Quantum free energy of a well with a radial quartic term at T = 1/2

With ħ and Boltzmann's constant 1, H = (p_x² + p_y²)/2 + V on the whole plane, and V = y² + (1/4)(x² + y²)². Bound F = −T ln Z, where Z = tr e^(−H/T).

Bounds are rounded outwards (lower ones down, upper ones up), and the gaps between them come from the printed numbers, unless stated otherwise.

Expanded, V = (1/4)x⁴ + (1/2)x²y² + (1/4)y⁴ + y².

Take a Gaussian state centred at 0 with covariances [3/7, 0; 0, 2/7] in position and [3/4, 0; 0, 1] in momentum. By Wick, ⟨x⁴⟩ = 27/49, ⟨x²y²⟩ = 6/49, ⟨y⁴⟩ = 12/49 and ⟨y²⟩ = 2/7, so ⟨H⟩ = 7/8 + 27/196 + 3/49 + 3/49 + 2/7 = 557/392. The covariances' product has eigenvalues (n + ½)² = 2/7, 9/28, and those Bose occupations give the entropy S = Σ[(n + 1)ln(n + 1) − n ln n] ≈ 0.4015. Any state has ⟨H⟩ − TS ≥ F (Gibbs–Bogoliubov), so F ≤ 1.2202.

Oscillator states |n,m⟩ of frequencies 5/4 and 7/4 have ⟨H⟩ ≈ 0.24n² + 0.22857nm + 0.12245m² + 0.97929n + 1.6832m + 1.2741, whose lowest values are 1.274, 2.493, 3.080, 4.193, 4.528, 5.130. By Peierls's inequality their Boltzmann factors sum to at most Z, so all those with n, m ≤ 17 together give F ≤ 1.2178.

From below, V = (1/2)x² + (3/2)y² − 1/4 + P with P = (1/4)(x² + y² − 1)² ≥ 0. Dropping P lowers every level, and leaves a harmonic well with floor −1/4 and ω² = 1, 3. The floor plus Σ T ln(2 sinh(ω/2T)), about −0.2500 + 0.4273 + 0.8501, gives F ≥ 1.0274.

Golden–Thompson, tr e^(A+B) ≤ tr e^A e^B, puts F above its classical value: Z ≤ (T/2π) ∫e^(−V/T). The first factor is 0.07958, and interval arithmetic puts the integral at most 2.3346, so F ≥ 0.8415.

Jensen's inequality for paths about their centroid (Feynman–Hibbs) smears V with variance 1/(12T) = 1/6 into (1/4)x⁴ + (1/2)x²y² + (1/4)y⁴ + (1/3)x² + (4/3)y² + 2/9. The same formula then bounds Z from below, with an integral of at least 1.0488, so F ≤ 1.2417.

Another split, picked for its gap in a larger basis, is V = (5/2)x² + (7/2)y² − 25/4 + P with P = (1/4)(x² + y² − 5)². Now keep P, and let Π project on the harmonic well's states of few quanta. The levels of ΠHΠ bound F from above. Replacing P by the smaller PΠ(ΠPΠ)⁻¹ΠP (Bazley–Fox) bounds it from below, and changes only finitely many harmonic levels, so the rest sum exactly. Gaps are relative to the estimated mean energy above V's minimum, Δ ≈ 1.43.
quanta | states | F ≥ | F ≤ | gap/Δ | time
1 | 3 | 0.124 | 1.449 | 93% | <0.01 s
2 | 6 | 1.091 | 1.244 | 11% | <0.01 s
4 | 15 | 1.2024 | 1.2046 | 0.15% | <0.01 s
6 | 28 | 1.203017 | 1.203107 | 0.0063% | <0.01 s
8 | 45 | 1.203022 | 1.203034 | 0.00084% | 0.01 s
12 | 91 | 1.2030241 | 1.2030242 | 7.0×10⁻⁶% | 0.03 s
With 15 states the first levels lie in [1.2646, 1.2647], [2.43, 2.46], [3.04, 3.06], [3.93, 3.95], [4.377, 4.387], [5.022, 5.032]. With the first split, 45 states would leave an unrounded gap of 0.029% of Δ. That split's harmonic bound beats the first row's lower bound.

These are the bounds on F over a range of temperatures, with each simple method's parameters chosen anew.
T | harmonic: F ≥ | classical: F ≥ | 91 states | Gaussian: F ≤ | Peierls: F ≤ | Hibbs: F ≤
1 | 0.491 | 0.530 | [0.764, 0.765] | 0.805 | 0.795 | 0.773
1/2 | 1.027 | 0.841 | [1.203, 1.204] | 1.221 | 1.218 | 1.242
1/4 | 1.116 | 0.712 | [1.262, 1.263] | 1.274 | 1.273 | 1.463
1/8 | 1.123 | 0.504 | [1.264, 1.265] | 1.276 | 1.275 | 2.236